⁹⁷Zr in the d5/2–s1/2–d3/2–g7/2 shell model with a contact force, spin 3/2

⁹⁷Zr is modelled as seven neutrons outside an inert ⁹⁰Zr core, in the finite basis of the orbits 1d5/2, 2s1/2, 1d3/2 and 0g7/2 at ε = 0, 1.2, 2 and 2.2 MeV. They interact only through the contact force −C b³ δ(r₁ − r₂), for oscillator orbitals of length b, with C = 80 MeV. Bound E, the lowest of the 764 levels with spin I = 3/2.

Bounds are rounded outwards (lower ones down, upper ones up). Gaps come from the printed numbers, and each set of other percentages is rounded to sum to 100%, counting any unlisted rest.

Some diagonal elements of the interaction V, in MeV:
d5/2–d5/2, J = 0, 2, 4: −2.80, −0.64, −0.27
d5/2–s1/2, J = 2, 3: −0.72, 0
d5/2–d3/2, J = 1…4: 0, −0.32, 0, −1.07
s1/2–s1/2, J = 0: −2.56
s1/2–d3/2, J = 1, 2: 0, −0.48
d3/2–d3/2, J = 0, 2: −1.86, −0.37
Between J = 0 pairs in d5/2, s1/2, d3/2, g7/2, V ≈ [−2.80, −1.04, −2.28, −1.45; −1.04, −2.56, −0.85, −0.74; −2.28, −0.85, −1.86, −1.18; −1.45, −0.74, −1.18, −3.06].

Average over all determinants of (d5/2)⁶ (s1/2)¹. Pair counts times means of the unrounded V are 15·(−0.559) for d5/2–d5/2 and 6·(−0.300) for d5/2–s1/2. With Σε = 1.2, this centroid, taken without regard to spin, is −8.99.

H is the sum over 21 pairs of V + (ε₁ + ε₂)/6, whose lowest eigenvalues are at least −6.107 (J = 0), −2.115 (J = 2), −1.575 (J = 0) and −1.236 (J = 0). So E ≥ 21·(−6.107) ≥ −128.25. By Sasaki's bound one pair state holds at most (7 − 1)/2 = 3 pairs, so filling the multiplets gives E ≥ 3·(−6.107) + 15·(−2.115) + 3·(−1.575) ≥ −54.78.

Minimizing ⟨H⟩ over two-body density matrices that obey necessary conditions gives a lower bound. Coupled to good angular momentum, the matrix has 94 entries, with ⟨I²⟩ = 15/4 (which fixes the spin only on average). D, Q and G require ⟨O†O⟩ ≥ 0 for O = aa, a†a† and a†a, and T1 and T2 require ⟨O†O + OO†⟩ ≥ 0 for a†a†a† and a†a†a, in blocks labelled by the rank of O. Where a row's optimum clearly violates a block not yet imposed, one is named.
conditions | blocks, largest size | E ≥ | gap | violated eigenvalue | time
D | 7, 8 | −85.52 | 2087% | G(1): −4.0 | 30 ms
DQ | 14, 8 | −84.82 | 2067% | G(1): −2.6 | 70 ms
DG | 15, 13 | −15.75 | 93% | Q(0): −0.071 | 0.1 s
DQG | 22, 13 | −15.73 | 93% | T2(5/2): −0.066 | 0.1 s
+T1 | 31, 28 | −15.72 | 92% | T2(5/2): −0.048 | 0.3 s
+T2 | 41, 89 | −15.41 | 83% | – | 2 s
From above, diagonalization (7,116 states, 0.3 s) gives −12.49. So −15.41 ≤ E ≤ −12.49 MeV, with the lower bound from the +T2 row, whose own certificate isn't printed. Gaps to that upper bound are shares of 3.50 MeV, the trial state's gain below the centroid.

In the trial state, the DQG certificate's squares make up its gap of 3.24 MeV (G 96%, D 3%, Q 1%). Of its 8 G blocks, these matter most. Listed, from unrounded values, are the lowest eigenvalue at the DQ optimum, the MeV lost if the block is dropped, its squares' value in the trial state, and the main transitions in its leading square.
block | eigenvalue | loss | value | transitions
(1) | −2.65 | 16 | 1.35 | 31% d3/2→d5/2, 27% d5/2→d5/2, 20% g7/2→g7/2
(3) | −1.89 | 2.8 | 0.95 | 68% g7/2→g7/2, 18% g7/2→d3/2, 6% d3/2→g7/2
(2) | −2.22 | 0.089 | 0.74 | 22% s1/2→d5/2, 16% d3/2→s1/2, 16% g7/2→d3/2
(4) | −1.54 | 0.039 | 0.05 | 47% g7/2→d5/2, 31% g7/2→s1/2, 7% s1/2→g7/2
(5) | −1.23 | 0.039 | 0.004 | 94% g7/2→g7/2

The orbits' occupations (uncertified), and the number of pairs in the fullest J = 0 state:
optimum | d5/2 | s1/2 | d3/2 | g7/2 | pairs
DQ | 2.83 | 1.06 | 1.51 | 1.60 | 14.17
DQG | 4.13 | 0.88 | 1.17 | 0.83 | 2.15
+T1 | 4.12 | 0.89 | 1.16 | 0.83 | 2.15
+T2 | 4.08 | 0.89 | 1.22 | 0.81 | 2.14
diagonalization | 4.25 | 0.74 | 1.47 | 0.54 | 1.73

The lowest level of each of these spins, with the same H, has these two lower bounds and upper bound:
I | DQG | +T2 | E ≤
1/2 | −15.86 | −15.61 | −12.65
3/2 | −15.73 | −15.41 | −12.49
5/2 | −15.50 | −15.05 | −12.47
7/2 | −15.16 | −14.51 | −12.14
9/2 | −14.71 | −13.78 | −8.73
11/2 | −14.15 | −12.88 | −8.33
13/2 | −13.48 | −11.79 | −7.53
These figures can't order I = 3/2, 5/2, 7/2, 9/2 or 11/2 against I = 1/2. Above the I = 1/2 level, I = 13/2 lies at 0.86 to 8.08 MeV.